Bounding H² instead of H: an Ising model with transverse fields on some sites on two triangles that share a side

Each site has a spin ½ with Pauli matrices X, Y, Z, and a string is a product of these. Enclose the lowest eigenvalue E₀ of
  (a) H = −Z₁Z₂ − Z₁Z₃ − Z₂Z₃ − Z₂Z₄ − Z₃Z₄ − 2X₂ − X₃
  (b) H = 4Z₁Z₂ + 4Z₁Z₃ + Z₂Z₃ + Z₂Z₄ + Z₃Z₄ − X₂
  (c) H = Z₁Z₂ + Z₁Z₃ + 3Z₂Z₃ + 2Z₂Z₄ + 2Z₃Z₄ − X₃

Bounds are rounded outwards (lower ones down, upper ones up). Percentages come from the rounded numbers as printed.

(a) A sum Σ aP of mutually anticommuting strings squares to Σ a², so it is at least −√(Σ a²). Splitting the terms into such groups,
  −2X₂ − Z₁Z₂ ≥ −√(4 + 1) = −√5
  −X₃ − Z₁Z₃ ≥ −√(1 + 1) = −√2
  −Z₂Z₃ − Z₂Z₄ − Z₃Z₄ ≥ −3 (term by term)
and E₀ ≥ −3 − √2 − √5 ≥ −6.6503.

In H², only commuting pairs leave cross terms:
  2(−Z₁Z₂)(−Z₁Z₃) = 2Z₂Z₃
  2(−Z₁Z₂)(−Z₂Z₃) = 2Z₁Z₃
  2(−Z₁Z₂)(−Z₂Z₄) = 2Z₁Z₄
  2(−Z₁Z₂)(−Z₃Z₄) = 2Z₁Z₂Z₃Z₄
  2(−Z₁Z₂)(−X₃) = 2Z₁Z₂X₃
  2(−Z₁Z₃)(−Z₂Z₃) = 2Z₁Z₂
  2(−Z₁Z₃)(−Z₂Z₄) = 2Z₁Z₂Z₃Z₄
  2(−Z₁Z₃)(−Z₃Z₄) = 2Z₁Z₄
  2(−Z₁Z₃)(−2X₂) = 4Z₁X₂Z₃
  2(−Z₂Z₃)(−Z₂Z₄) = 2Z₃Z₄
  2(−Z₂Z₃)(−Z₃Z₄) = 2Z₂Z₄
  2(−Z₂Z₄)(−Z₃Z₄) = 2Z₂Z₃
  2(−Z₂Z₄)(−X₃) = 2Z₂X₃Z₄
  2(−Z₃Z₄)(−2X₂) = 4X₂Z₃Z₄
  2(−2X₂)(−X₃) = 4X₂X₃
So H² = 10 + 4Z₂Z₃ + 2Z₁Z₃ + 4Z₁Z₄ + 4Z₁Z₂Z₃Z₄ + 2Z₁Z₂X₃ + 2Z₁Z₂ + 4Z₁X₂Z₃ + 2Z₃Z₄ + 2Z₂Z₄ + 2Z₂X₃Z₄ + 4X₂Z₃Z₄ + 4X₂X₃.

Grouping again,
  4X₂X₃ + 2Z₂Z₄ + 4X₂Z₃Z₄ ≤ √(16 + 4 + 16) = 6
  2Z₁Z₂X₃ + 4Z₂Z₃ ≤ √(4 + 16) = 2√5
  2Z₁Z₃ + 2Z₂X₃Z₄ ≤ √(4 + 4) = 2√2
  4Z₁X₂Z₃ + 4Z₁Z₂Z₃Z₄ ≤ √(16 + 16) = 4√2
  2Z₁Z₂ + 4Z₁Z₄ + 2Z₃Z₄ ≤ 8 (term by term)
Thus H² ≤ 24 + 6√2 + 2√5 and E₀ ≥ −6.0793.

For an upper bound, take these blocks side by side (unnormalized, with Z = 1 on ↑):
  3|↑↑⟩ + |↑↓⟩ on sites 1 and 2, with ⟨Z₁⟩ = 1, ⟨X₂⟩ = 3/5, ⟨Z₂⟩ = ⟨Z₁Z₂⟩ = 4/5
  6|↑↑⟩ + |↓↑⟩ on sites 3 and 4, with ⟨X₃⟩ = 12/37, ⟨Z₃⟩ = ⟨Z₃Z₄⟩ = 35/37, ⟨Z₄⟩ = 1
A term's mean is the product of its parts' means in the blocks. This gives ⟨H⟩ = −4/5 − 35/37 − (4/5)·(35/37) − 4/5 − 35/37 − 2·(3/5) − 12/37 = −1068/185 ≤ −5.7729.

Hence −6.0793 ≤ E₀ ≤ −5.7729, a gap of 5.3% of the trial energy's depth below the spectrum's mean (at 0). Numerically (uncertified) E₀ ≈ −5.7807, so the lower bound has 97% of the slack.

(b) Grouping the terms,
  −X₂ + 4Z₁Z₂ ≥ −√(1 + 16) = −√17
  4Z₁Z₃ + Z₂Z₃ + Z₂Z₄ + Z₃Z₄ ≥ −7 (term by term)
and E₀ ≥ −7 − √17 ≥ −11.1232.

The cross terms are
  2(4Z₁Z₂)(4Z₁Z₃) = 32Z₂Z₃
  2(4Z₁Z₂)(Z₂Z₃) = 8Z₁Z₃
  2(4Z₁Z₂)(Z₂Z₄) = 8Z₁Z₄
  2(4Z₁Z₂)(Z₃Z₄) = 8Z₁Z₂Z₃Z₄
  2(4Z₁Z₃)(Z₂Z₃) = 8Z₁Z₂
  2(4Z₁Z₃)(Z₂Z₄) = 8Z₁Z₂Z₃Z₄
  2(4Z₁Z₃)(Z₃Z₄) = 8Z₁Z₄
  2(4Z₁Z₃)(−X₂) = −8Z₁X₂Z₃
  2(Z₂Z₃)(Z₂Z₄) = 2Z₃Z₄
  2(Z₂Z₃)(Z₃Z₄) = 2Z₂Z₄
  2(Z₂Z₄)(Z₃Z₄) = 2Z₂Z₃
  2(Z₃Z₄)(−X₂) = −2X₂Z₃Z₄
So H² = 36 + 34Z₂Z₃ + 8Z₁Z₃ + 16Z₁Z₄ + 16Z₁Z₂Z₃Z₄ + 8Z₁Z₂ − 8Z₁X₂Z₃ + 2Z₃Z₄ + 2Z₂Z₄ − 2X₂Z₃Z₄. Shifting H cancels Z₂Z₃: (H − 17)² = 325 − 128Z₁Z₃ + 16Z₁Z₄ + 16Z₁Z₂Z₃Z₄ − 128Z₁Z₂ − 8Z₁X₂Z₃ − 32Z₃Z₄ − 32Z₂Z₄ − 2X₂Z₃Z₄ + 34X₂.

Grouping again,
  34X₂ − 128Z₁Z₂ ≤ √(1156 + 16384) = 2√4385
  −8Z₁X₂Z₃ − 32Z₂Z₄ ≤ √(64 + 1024) = 8√17
  −2X₂Z₃Z₄ + 16Z₁Z₂Z₃Z₄ ≤ √(4 + 256) = 2√65
  −128Z₁Z₃ + 16Z₁Z₄ − 32Z₃Z₄ ≤ 176 (term by term)
Thus (H − 17)² ≤ 501 + 8√17 + 2√65 + 2√4385 and E₀ ≥ −9.1257.

For an upper bound, take these blocks side by side:
  |↑↓⟩ on sites 1 and 3, with ⟨Z₁⟩ = 1, ⟨Z₃⟩ = ⟨Z₁Z₃⟩ = −1
  |↑↑⟩ + 7|↓↑⟩ on sites 2 and 4, with ⟨X₂⟩ = 7/25, ⟨Z₂⟩ = ⟨Z₂Z₄⟩ = −24/25, ⟨Z₄⟩ = 1
This gives ⟨H⟩ = 4·(−24/25) + 4·(−1) + (−24/25)·(−1) − 24/25 − 1 − 7/25 = −9.12.

Hence −9.1257 ≤ E₀ ≤ −9.12, a gap of 0.063% of the trial energy's depth below the spectrum's mean (at 0). Numerically E₀ ≈ −9.12311, so the upper bound has 55% of the slack.

(c) Grouping the terms,
  −X₃ + 3Z₂Z₃ ≥ −√(1 + 9) = −√10
  Z₁Z₂ + Z₁Z₃ + 2Z₂Z₄ + 2Z₃Z₄ ≥ −6 (term by term)
and E₀ ≥ −6 − √10 ≥ −9.1623.

The cross terms are
  2(Z₁Z₂)(Z₁Z₃) = 2Z₂Z₃
  2(Z₁Z₂)(3Z₂Z₃) = 6Z₁Z₃
  2(Z₁Z₂)(2Z₂Z₄) = 4Z₁Z₄
  2(Z₁Z₂)(2Z₃Z₄) = 4Z₁Z₂Z₃Z₄
  2(Z₁Z₂)(−X₃) = −2Z₁Z₂X₃
  2(Z₁Z₃)(3Z₂Z₃) = 6Z₁Z₂
  2(Z₁Z₃)(2Z₂Z₄) = 4Z₁Z₂Z₃Z₄
  2(Z₁Z₃)(2Z₃Z₄) = 4Z₁Z₄
  2(3Z₂Z₃)(2Z₂Z₄) = 12Z₃Z₄
  2(3Z₂Z₃)(2Z₃Z₄) = 12Z₂Z₄
  2(2Z₂Z₄)(2Z₃Z₄) = 8Z₂Z₃
  2(2Z₂Z₄)(−X₃) = −4Z₂X₃Z₄
So H² = 20 + 10Z₂Z₃ + 6Z₁Z₃ + 8Z₁Z₄ + 8Z₁Z₂Z₃Z₄ − 2Z₁Z₂X₃ + 6Z₁Z₂ + 12Z₃Z₄ + 12Z₂Z₄ − 4Z₂X₃Z₄. Shifting H cancels Z₁Z₃, Z₁Z₂, Z₃Z₄ and Z₂Z₄: (H − 3)² = 29 − 8Z₂Z₃ + 8Z₁Z₄ + 8Z₁Z₂Z₃Z₄ − 2Z₁Z₂X₃ − 4Z₂X₃Z₄ + 6X₃.

Grouping again,
  6X₃ − 8Z₂Z₃ ≤ √(36 + 64) = 10
  −4Z₂X₃Z₄ + 8Z₁Z₂Z₃Z₄ ≤ √(16 + 64) = 4√5
  −2Z₁Z₂X₃ + 8Z₁Z₄ ≤ 10 (term by term)
Thus (H − 3)² ≤ 49 + 4√5 and E₀ ≥ −4.6122.

For an upper bound, take the uniform mixture with Z₁Z₂ = Z₂Z₄ = −1, X₃ = 1. Only products of the fixed strings have nonzero means, so ⟨Z₁Z₃⟩ = ⟨Z₂Z₃⟩ = ⟨Z₃Z₄⟩ = 0. This gives ⟨H⟩ = −1 + 2·(−1) − 1 = −4.

Hence −4.6122 ≤ E₀ ≤ −4, a gap of 15% of the trial energy's depth below the spectrum's mean (at 0). Numerically E₀ ≈ −4.0000, so the lower bound has all of the slack.